A one-dimensional complex A₃BC with contact forces

The real line holds three bosons A of mass 9 and charge −1, one particle B of mass 9 and charge 1 and one particle C of mass 2 and charge 1. H = Σpᵢ²/2mᵢ + Σgᵢⱼδ(xᵢ − xⱼ) over ten pairs (ħ = 1), with the charges' products g(AA) = 1, g(AB) = −1, g(AC) = −1 and g(BC) = 1. Is A₃BC stable, and where is the bottom E of its spectrum?

Decimal bounds are rounded outwards (lower ones down, upper ones up). Percentages come from the printed bounds.

A pair of reduced mass μ has the cusp exp(−κ|x|), with κ = −μg: κ(AA) = −1 × 9/2 = −9/2, κ(AB) = 1 × 9/2 = 9/2, κ(AC) = 1 × 18/11 = 18/11 and κ(BC) = −1 × 18/11 = −18/11. So AB is bound at −½ × 9/2 × 1 = −9/4 and AC is bound at −½ × 18/11 × 1 = −9/11.

Hall–Post: the internal kinetic energy is the sum of the pairs' relative ones with weights (mᵢ + mⱼ)/38, and each weight divides that pair's energy. Dropping the AA and BC repulsion leaves E ≥ −3 × (9/4)/(9/19) − 3 × (9/11)/(11/38) = −11001/484 ≥ −22.7294.

Barta: E is at least the least Hψ/ψ of any positive ψ. The product ψ of the ten cusps cancels every δ, and decays in each gap at the rate a = Σκ of the pairs spanning it. With vᵢ = −∂ᵢ ln ψ/mᵢ, the ten orderings up to reflection have
ordering | a | v | Hψ/ψ = −Σ½mv²
AAABC | −63/22, 36/11, 405/22, 36/11 | 7/22, −15/22, −37/22, 37/22, 18/11 | −675/22
AAACB | −63/22, 36/11, 405/22, 261/22 | 7/22, −15/22, −37/22, 36/11, 29/22 | −8181/242
AABAC | −63/22, 36/11, −63/22, 36/11 | 7/22, −15/22, 15/22, −15/22, 18/11 | −207/22
AABCA | −63/22, 36/11, −63/22, −63/22 | 7/22, −15/22, 15/22, 0, −7/22 | −1233/242
AACAB | −63/22, 36/11, 0, 261/22 | 7/22, −15/22, 18/11, −29/22, 29/22 | −459/22
AACBA | −63/22, 36/11, 0, −63/22 | 7/22, −15/22, 18/11, 7/22, −7/22 | −135/22
ABAAC | −63/22, 0, −63/22, 36/11 | 7/22, −7/22, 7/22, −15/22, 18/11 | −135/22
ABACA | −63/22, 0, −63/22, −63/22 | 7/22, −7/22, 7/22, 0, −7/22 | −441/242
ACAAB | −63/22, −63/22, 0, 261/22 | 7/22, 0, −7/22, −29/22, 29/22 | −4005/242
BAAAC | 261/22, 0, −63/22, 36/11 | −29/22, 29/22, 7/22, −15/22, 18/11 | −459/22
The least value, in AAACB, proves E ≥ −8181/242 ≥ −33.8058. The rate between AC and A₂B is −63/22, so ψ is not normalizable and is no trial state.

The v need not be a gradient. Squaring ∂ᵢ + mᵢvᵢ proves E ≥ −max Σ½mv² whenever the separation speeds of two neighbours, before and after their exchange, add up to at least −2g: −2 for AA, 2 for AB, 2 for AC and −2 for BC. The optimum rounds to this, with v reversed and negated in mirror images.
ordering | v | Σ½mv²
AAABC | 0, 0, −0.92, 0.8, 0.56 | 7.0024
AAACB | 0, 0, −0.74, 2.04, 0.28 | 6.9786
AABAC | 0, −0.93, 0.16, 0.44, 1.47 | 7.03935
AABCA | 0, −0.98, 0.45, −0.36, 0.61 | 7.0371
AACAB | 0, −0.81, 0.57, −0.21, 0.89 | 7.04025
AACBA | 0, −0.85, 1.04, −0.15, 0.75 | 6.96535
ABAAC | −0.67, −0.15, 0.76, −0.24, 1.41 | 6.9678
ABACA | −0.87, −0.27, 0.3, 0.41, 0.76 | 6.9064
ACAAB | −0.6, −0.2, 0.42, −0.58, 0.82 | 6.9934
BAAAC | −0.74, 0.74, 0, −0.29, 1.31 | 7.02295
In ABAAC, for instance, AB has 0.52 + 1.48 = 2 with BAAAC, BA has 0.91 + 1.09 = 2 with AABAC, AA has 2 × (−1) = −2 and AC has 1.65 + 0.35 = 2 with ABACA. Hence E ≥ −7.04025.

For an upper bound, let the rate in a gap depend freely on the two groups that it separates: a = 2.7 for A–A₂BC, 9.2 for B–A₃C, 2.9 for C–A₃B, 7.7 for A₂–ABC, 5 for AB–A₂C, 2.6 for AC–A₂B and 14.3 for BC–A₃.
ordering | probability, rounded to sum to 1 | v | Σ½mv² | contacts Σga
AAABC | 0.0254 | −0.3, −5/9, −11/15, 19/15, 1.45 | 13.54 | 2.7 + 7.7 − 14.3 + 2.9 = −1
AAACB | 0.0080 | −0.3, −5/9, −11/15, 2.55, 46/45 | 15.42 | 2.7 + 7.7 − 14.3 + 9.2 = 5.3
AABAC | 0.1395 | −0.3, −5/9, 17/30, −1/30, 1.45 | 5.346 | 2.7 − 7.7 − 2.6 − 2.9 = −10.5
AABCA | 0.1499 | −0.3, −5/9, 17/30, −0.05, 0.3 | 3.646 | 2.7 − 7.7 + 2.6 − 2.7 = −5.1
AACAB | 0.0229 | −0.3, −5/9, 1.35, −7/15, 46/45 | 9.299 | 2.7 − 7.7 − 5 − 9.2 = −19.2
AACBA | 0.0779 | −0.3, −5/9, 1.35, 23/90, 0.3 | 4.315 | 2.7 − 7.7 + 5 − 2.7 = −2.7
ABAAC | 0.2149 | −0.3, −23/90, 4/15, −1/30, 1.45 | 3.126 | −2.7 − 5 + 2.6 − 2.9 = −8
ABACA | 0.2308 | −0.3, −23/90, 4/15, −0.05, 0.3 | 1.426 | −2.7 − 5 − 2.6 − 2.7 = −13
ACAAB | 0.0677 | −0.3, 0.05, −4/15, −7/15, 46/45 | 6.410 | −2.7 − 2.6 + 5 − 9.2 = −9.5
BAAAC | 0.0630 | −46/45, 7/15, 4/15, −1/30, 1.45 | 8.110 | −9.2 + 5 + 2.6 − 2.9 = −4.5
The unrounded entries give E ≤ −4.2536, and sums of 3, 8 and 24 such functions, with identical particles told apart and then symmetrized, give −4.6454, −4.7875 and −4.8977 (2.4 s).

Against E ≤ −4.8977, relative gaps are 364% for Hall–Post, 590% for Barta and 43% for the unrounded v, whose bound is −6.9991 (20 ms). Dropping the AA repulsion lowers that to −10.441. Dropping the BC repulsion lowers that to −8.538.

The same bound on the fragments gives thresholds of at least −5.1624 for C + A₃B, at least −4.9283 for A + A₂BC, at least −4.8183 for AC + A₂B, at least −4.1821 for AB + A₂C, at least −2.9339 for B + A₃C, at least −2.4945 for A₂ + ABC and 0 for BC + A₃. The upper bound is not below the value for C + A₃B, so stability is left open.